The lowest [3,1]S level of four electrons on a many-valley donor of charge 24, by a homotopy in the repulsion

In an isotropic effective-mass model, four electrons with spin and valley labels are bound to a fixed charge Z = 24. In the continuum and in effective hartree, H = Σᵢ(pᵢ²/2 − 24/rᵢ) + Σᵢ<ⱼ 1/rᵢⱼ. The sector [3,1]S has an orbital function of Young symmetry [3,1] (three electrons can share an orbital, but not four), L = 0 and even parity, with multiplets at E₁ ≤ E₂ ≤ …. Enclose E₁, starting from the fact that E₄ and the levels below it are at least what they would be without repulsion.

Bounds on energies are rounded outwards (lower ones down, upper ones up). Gaps and distances come from the printed numbers.

In lengths 1/Z, H/Z² = H₀ + λV, where H₀ is hydrogenic, V is the repulsion and λ = 1/Z. As V ≥ 0, each level eₖ(λ) rises with λ, so a lower bound proved at one λ holds at all larger ones. Near λ = 0:
k | configuration | eₖ(0) | slope
1 | 1s³2s | −13/8 ≥ −1.62500 | 2.4827
2 | 1s³3s | −14/9 ≥ −1.55556 | 2.1677
3 | 1s³4s | −49/32 ≥ −1.53125 | 2.0456
4 | 1s³5s | −38/25 ≥ −1.52000 | 1.9864

Temple's inequality needs a lower bound on e₂ above the trial energy. To first order, e₁ passes e₂(0) at Z = 2.4827/0.06944 = 35.8. So we start higher, from ρ = e₄(0), and raise λ, if there's room, until the level beneath has nearly reached ρ. The Lehmann–Goerisch method, in ball arithmetic, then bounds all levels under ρ from below, and the best bound so far on the top one is the next ρ. The trial functions are sums of Gaussians exp(−Σ aᵢⱼ rᵢ·rⱼ), projected on [3,1]S.

1. λ = 0.00493, with ρ = −1.52000 ≤ e₄. First order would put e₃ at −1.5212. With 320 Gaussians (280 s) the Ritz values are −1.61279, −1.54489 and −1.52118, and the lower bounds −1.61281, −1.54494 and −1.52210. The top Ritz value is 0.00118 below ρ, and the new bound on e₃ is 0.00092 below that.
2. λ = 0.0151, with ρ = −1.52210 ≤ e₃. First order would put e₂ at −1.5228. With 280 Gaussians (200 s) the Ritz values are −1.58783 and −1.52308, and the lower bounds −1.58785 and −1.52377. The top Ritz value is 0.00098 below ρ, and the new bound on e₂ is 0.00069 below that.

So E₂ ≥ −1.52377Z² for every Z ≤ 66.2. The chain has kept 89% of the distance from e₂(0) to e₄(0). With this ρ, one vector of 240 Gaussians, reoptimized for each Z, gives the following, where gaps are relative to the upper bound's rise above e₁(0).
Z | e₁ ≤ | distance below ρ | e₁ ≥ | gap
24 | −1.524009 | 0.000239 | −1.525409 | 1.4%
25 | −1.527954 | 0.004184 | −1.528059 | 0.11%
26 | −1.531603 | 0.007833 | −1.531658 | 0.059%
28 | −1.538135 | 0.014365 | −1.538159 | 0.028%

For Z = 24, multiplying by 576 gives −878.636 ≤ E₁ ≤ −877.829 and E₂ − E₁ ≥ 0.13. The bare e₂(0) would have been 0.032 too low. No such chain can start above H₀'s continuum, which is no higher than −3/2 in this sector. To first order e₁ gets there at Z = 20.